Magnetization steps of spins 1 on an octahedron with a bridging site beside each edge

All 18 sites have spin s = 1. H = Σ J Sᵢ·Sⱼ over 36 bonds:
J = 3 on 1–2, 1–3, 1–4, 1–5, 2–3, 2–5, 2–6, 3–4, 3–6, 4–5, 4–6, 5–6
J = 2 on 1–7, 1–8, 1–9, 1–10, 2–7, 2–11, 2–12, 2–13, 3–8, 3–11, 3–14, 3–15, 4–9, 4–14, 4–16, 4–17, 5–10, 5–12, 5–16, 5–18, 6–13, 6–15, 6–17, 6–18
Bound the lowest energy E(S) of each total spin. With M the total Sᶻ, which M are provably the ground state's in H − hM?

Bounds on E(S) are rounded outwards (lower ones down, upper ones up), and the largest ε is rounded up. Gaps, steps and percentages come from the printed numbers.

The polarized state has E(18) = 12×3 + 24×2 = 84. A magnon Σ uᵢS⁻ᵢ lowers this by ε if εuᵢ = Σⱼ J sⱼ(uᵢ − uⱼ). Here Σⱼ J sⱼ is 20 on {1…6} and 4 on {7…18}, which leads to ε(ε − 4)⁶(ε − 12)(ε² − 24ε + 64)³(ε² − 30ε + 96)² = 0. The largest ε is the top root of ε² − 30ε + 96, just under 26.3579 (2-fold). With each spin split into 2s spins 1/2, magnons are bosons whose hard cores and SᶻSᶻ repulsion (J > 0) only raise the energy, so E(18 − k) ≥ 84 − 26.3579k, and ε is the saturation field.

For S = 12, split H − 14.5M into solvable pieces and their symmetry images, whose minima add up to a lower bound. S(A) sums the spins on the sites A, and a ⊗ b → c gives the sizes of two spins and of their sum. M′ is a piece's own M:
  1.75 S₁·S(7,8,9,10) − 7M′ is least at 1 ⊗ 4 → 3: 1.75×(−5) − 7×3 = −29.75 [6 images]
  0.6875 S(1,2,3)² − 1.375M′ is least at spin 0: 0.6875×0 − 1.375×0 = 0 [8 images]
  0.125 S(1,2,7)² − 0.5M′ is least at spin 1: 0.125×2 − 0.5×1 = −0.25 [12 images]
Bonds in several pieces get their full J: 2×1.375 + 0.25 = 3 on 1–2; 1.75 + 0.25 = 2 on 1–7 (and bonds equivalent by symmetry). The pieces' fields total 7 + 4×1.375 + 4×0.5 = 14.5 on 1…6; 2×7 + 0.5 = 14.5 on 7…18. Subtract the squares' s(s+1) terms, 42. The sum is −6×29.75 − 12×0.25 − 42 = −223.5, so at M = S, E(S) ≥ −223.5 + 14.5S.

A moment bound minimizes ⟨H⟩ requiring only ⟨O†O⟩ ≥ 0 for spin polynomials O of a given degree (at degree 3, scalars and vectors on connected sites), and that S² acts as S(S+1) in the moments used. From degree 2 it also uses two facts about a sector's lowest state: ⟨[H, Sᵢ·Sⱼ×Sₖ]⟩ = 0, and ⟨[O, [H, O]]⟩ ≥ 0 for O = Σ c Sᵢ·Sⱼ. At S = 12 the sizes are 9 (<0.1 s), 339 (0.8 s) and 2175 (13 s) moments. Certified bounds on E(S), with the pieces retuned for each S:
S | multiplets | magnons ≥ | pieces ≥ | degree 1 ≥ | degree 2 ≥ | degree 3 ≥ | trial ≤
17 | 17 | 57.64 | 56.00 | −34.85 | 57.44 | 57.64 | 57.65
16 | 153 | 31.28 | 28.00 | −47.33 | 33.84 | 34.20 | 34.24
15 | 951 | 4.92 | 6.00 | −57.15 | 13.18 | 13.68 | 13.74
14 | 4539 | −21.44 | −16.00 | −64.53 | −4.58 | −3.94 | −3.80
13 | 17,595 | −47.79 | −34.23 | −69.85 | −19.45 | −18.69 | −18.41
12 | 57,324 | −74.15 | −49.50 | −73.62 | −31.46 | −30.54 | −30.25
11 | 160,548 | −100.51 | −62.86 | −76.30 | −39.82 | −38.52 | −37.54
10 | 392,598 | −126.87 | −70.86 | −78.26 | −45.47 | −44.00 | −42.74
9 | 847,382 | −153.23 | −78.86 | −79.72 | −49.18 | −47.60 | −46.14
8 | 1,626,322 | −179.58 | −84.00 | −80.84 | −51.37 | −49.79 | −47.91
7 | 2,787,966 | −205.94 | −84.00 | −81.70 | −52.46 | −51.03 | −48.94
6 | 4,276,350 | −232.30 | −84.00 | −82.37 | −53.03 | −51.74 | −49.55
5 | 5,860,206 | −258.66 | −84.00 | −82.89 | −53.43 | −52.19 | −50.03
4 | 7,131,024 | −285.02 | −84.00 | −83.29 | −53.72 | −52.48 | −50.44
3 | 7,596,144 | −311.37 | −84.00 | −83.59 | −53.92 | −52.67 | −50.86
2 | 6,857,307 | −337.73 | −84.00 | −83.80 | −54.04 | −52.79 | −51.23
1 | 4,805,595 | −364.09 | −84.00 | −83.94 | −54.09 | −52.85 | −51.53
0 | 1,730,787 | −390.45 | −84.00 | −84.01 | −54.08 | −52.85 | −51.77

Relative to the spectrum's width, about 84 + 51.77 = 135.77, the worst gaps to the trial energies are 249% for magnons (at S = 0), 27% for pieces (at S = 8), 68% for degree 1 (at S = 17), 2.6% for degree 2 (at S = 7) and 1.6% for degree 3 (at S = 6).

M = S is lowest wherever its trial energy − hS is below the lower bound − hS′ of every other spin S′. That proves these steps below saturation:
  M = 11 between h = −37.54 + 44 = 6.46 and −30.54 + 37.54 = 7
  M = 12 between h = −30.25 + 38.52 = 8.27 and −18.69 + 30.25 = 11.56
  M = 13 between h = −18.41 + 30.54 = 12.13 and −3.94 + 18.41 = 14.47
  M = 14 between h = −3.8 + 18.69 = 14.89 and 13.68 + 3.8 = 17.48
  M = 15 between h = 13.74 + 3.94 = 17.68 and 34.2 − 13.74 = 20.46
  M = 16 between h = 34.24 − 13.68 = 20.56 and 57.64 − 34.24 = 23.4
  M = 17 between h = 57.65 − 34.2 = 23.45 and 84 − 57.65 = 26.35
The widest of these, at 2/3 of the full M, spans 12% of the saturation field. The table leaves M = 0, 1, 2, 3, 4, 5, 6, 7, 8, 9 and 10 undecided.